Which solvable potential comes closest to the soft-core Coulomb potential?

In the continuum in three dimensions, H = −½∇² + V(r) in atomic units, with V(r) = −1/√(r² + 1). With n radial nodes, bound the levels (n = 0, ℓ = 1), (n = 1, ℓ = 0), (n = 0, ℓ = 2) and (n = 2, ℓ = 0) by pointwise comparison with solvable potentials. Errors, in brackets, are relative to the binding energy.

Bounds are rounded outwards (lower ones down, upper ones up). Errors and the gap come from the printed numbers.

Let U be V plus the centrifugal term. If U − W ≥ c everywhere, min–max puts each level above c plus W's level, and U − W ≤ c puts it below. Each c is proved in interval arithmetic, for rounded parameters. Only some of the forms tried are listed. On each side the last is the best, leaving aside any that barely improves on a simpler one. Errors are measured from the middle of the node count's interval.

For n = 0, ℓ = 1, U = −1/√(r² + 1) + 1/r², and a validated node count gives −0.113025 < E < −0.113024.
- The Coulomb form, W = ½[s(s − 1)/r² − b/r], has the level ½[−b²/(2n + 2s)²]. With s = 2 and b = 1.85: W = 1/r² − 0.925/r and U − W ≥ −0.0114, tightest at r ≈ 4.3. Adding ½[−(1.85/4)²] ≈ −0.10695 gives E ≥ −0.1184 (4.8%).
- From below, the search found no gain from moving s away from 2 in the Coulomb form.
- The oscillator form, W = ½[s(s − 1)/r² + b²r²], has the level ½[b(4n + 2s + 1)]. With s = 2 and b = 0.0602: W = 1/r² + 0.00181202r² and U − W ≤ −0.2285, tightest at r ≈ 6.4. Adding ½[0.0602·5] ≈ 0.1505 gives E ≤ −0.078 (31%).
- Kratzer, with s = 2.24 and b = 2.2: W = 1.3888/r² − 1.1/r and U − W ≤ 0.008338, tightest at r ≈ 4.8. Adding ½[−(2.2/4.48)²] ≈ −0.120576 gives E ≤ −0.11223 (0.70%).
- From above, the search found no gain from moving s away from 2 in the oscillator form.
The gap is 5.5%. This is how far the two best curves lie from U:
r | 1.8 | 3.2 | 5.2 | 8 | 12
probability inside r | 2% | 15% | 49% | 85% | 98%
Coulomb, below | 0.0396 | 0.0022 | 0.0004 | 0.0030 | 0.0054
Kratzer, above | 0.0029 | 0.0008 | 0.00003 | 0.0009 | 0.0024

For n = 1, ℓ = 0, U = −1/√(r² + 1), and a validated node count gives −0.09268 < E < −0.09267.
- Coulomb, with s = 1 and b = 1.85: W = −0.925/r and U − W ≥ −0.0114, tightest at r ≈ 4.3. Adding ½[−(1.85/4)²] ≈ −0.10695 gives E ≥ −0.1184 (28%).
- The Pöschl–Teller form, W = ½[α²s(s − 1)/sinh²(αr) − α²b(b + 1) sech²(αr)], has the level ½[−α²(b − s − 2n)²] if b > s + 2n. With α = 0.29, s = 0.8 and b = 3.27: W = −0.006728/sinh²(0.29r) − 0.587139945 sech²(0.29r) and U − W ≥ −0.10228, tightest at r ≈ 0.81 and 7.4. Adding ½[−(0.29·0.47)²] ≈ −0.00929 gives E ≥ −0.1116 (20%).
- Oscillator, with s = 1 and b = 0.0234: W = 0.00027378r² and U − W ≤ −0.12244, tightest at r ≈ 12. Adding ½[0.0234·7] ≈ 0.08190 gives E ≤ −0.0405 (56%).
- Pöschl–Teller, with α = 0.088, s = 1 and b = 6.62: W = −0.1953207168 sech²(0.088r) and U − W ≤ 0.00004, tightest at r ≈ 8.7 and ∞. Adding ½[−(0.088·3.62)²] ≈ −0.05074 gives E ≤ −0.0507 (45%).
- Kratzer, with s = 1.48 and b = 2.13: W = 0.3552/r² − 1.065/r and U − W ≤ 0.00355, tightest at r ≈ 8.2. Adding ½[−(2.13/4.96)²] ≈ −0.09221 gives E ≤ −0.0886 (4.4%).

For n = 0, ℓ = 2, U = −1/√(r² + 1) + 3/r², and a validated node count gives −0.054437 < E < −0.054436.
- Pöschl–Teller, with α = 0.11, s = 2.06 and b = 3.56: W = 0.01321078/sinh²(0.11r) − 0.09821328 sech²(0.11r) and U − W ≥ −0.04223, tightest at r ≈ 5.4 and 13. Adding ½[−(0.11·1.5)²] ≈ −0.01361 gives E ≥ −0.0559 (2.7%).
- Coulomb, with s = 3 and b = 1.96: W = 3/r² − 0.98/r and U − W ≥ −0.001548, tightest at r ≈ 8.6. Adding ½[−(1.96/6)²] ≈ −0.053356 gives E ≥ −0.05491 (0.87%).
- Oscillator, with s = 3 and b = 0.0228: W = 3/r² + 0.00025992r² and U − W ≤ −0.12034, tightest at r ≈ 12. Adding ½[0.0228·7] ≈ 0.07980 gives E ≤ −0.0405 (26%).
- Pöschl–Teller, with α = 0.076, s = 3 and b = 6.96: W = 0.017328/sinh²(0.076r) − 0.1599998208 sech²(0.076r) and U − W ≤ 0.00001, tightest at r ≈ 10 and ∞. Adding ½[−(0.076·3.96)²] ≈ −0.04529 gives E ≤ −0.0452 (17%).
- Kratzer, with s = 3.14 and b = 2.12: W = 3.3598/r² − 1.06/r and U − W ≤ 0.002908, tightest at r ≈ 9.3. Adding ½[−(2.12/6.28)²] ≈ −0.056980 gives E ≤ −0.05407 (0.67%).

For n = 2, ℓ = 0, U = −1/√(r² + 1), and a validated node count gives −0.04549 < E < −0.04548.
- Pöschl–Teller, with α = 0.19, s = 0.71 and b = 5.17: W = −0.003716495/sinh²(0.19r) − 0.575775145 sech²(0.19r) and U − W ≥ −0.06037, tightest at r ≈ 0.84 and 13. Adding ½[−(0.19·0.46)²] ≈ −0.00382 gives E ≥ −0.0642 (41%).
- Coulomb, with s = 1 and b = 1.96: W = −0.98/r and U − W ≥ −0.00155, tightest at r ≈ 8.6. Adding ½[−(1.96/6)²] ≈ −0.05336 gives E ≥ −0.0550 (21%).
- Oscillator, with s = 1 and b = 0.00593: W = 0.00001758245r² and U − W ≤ −0.04912, tightest at r ≈ 30. Adding ½[0.00593·11] ≈ 0.03262 gives E ≤ −0.0165 (64%).
- Pöschl–Teller, with α = 0.037, s = 1 and b = 10.5: W = −0.082653375 sech²(0.037r) and U − W ≤ 0.00007, tightest at r ≈ 21 and ∞. Adding ½[−(0.037·5.5)²] ≈ −0.02071 gives E ≤ −0.0206 (55%).
- Kratzer, with s = 1.46 and b = 2.08: W = 0.3358/r² − 1.04/r and U − W ≤ 0.00133, tightest at r ≈ 14. Adding ½[−(2.08/6.92)²] ≈ −0.04517 gives E ≤ −0.0438 (3.7%).

By these comparisons, the step from (n = 0, ℓ = 1) up to (n = 1, ℓ = 0) is between 0.0006 and 0.030, which proves their order.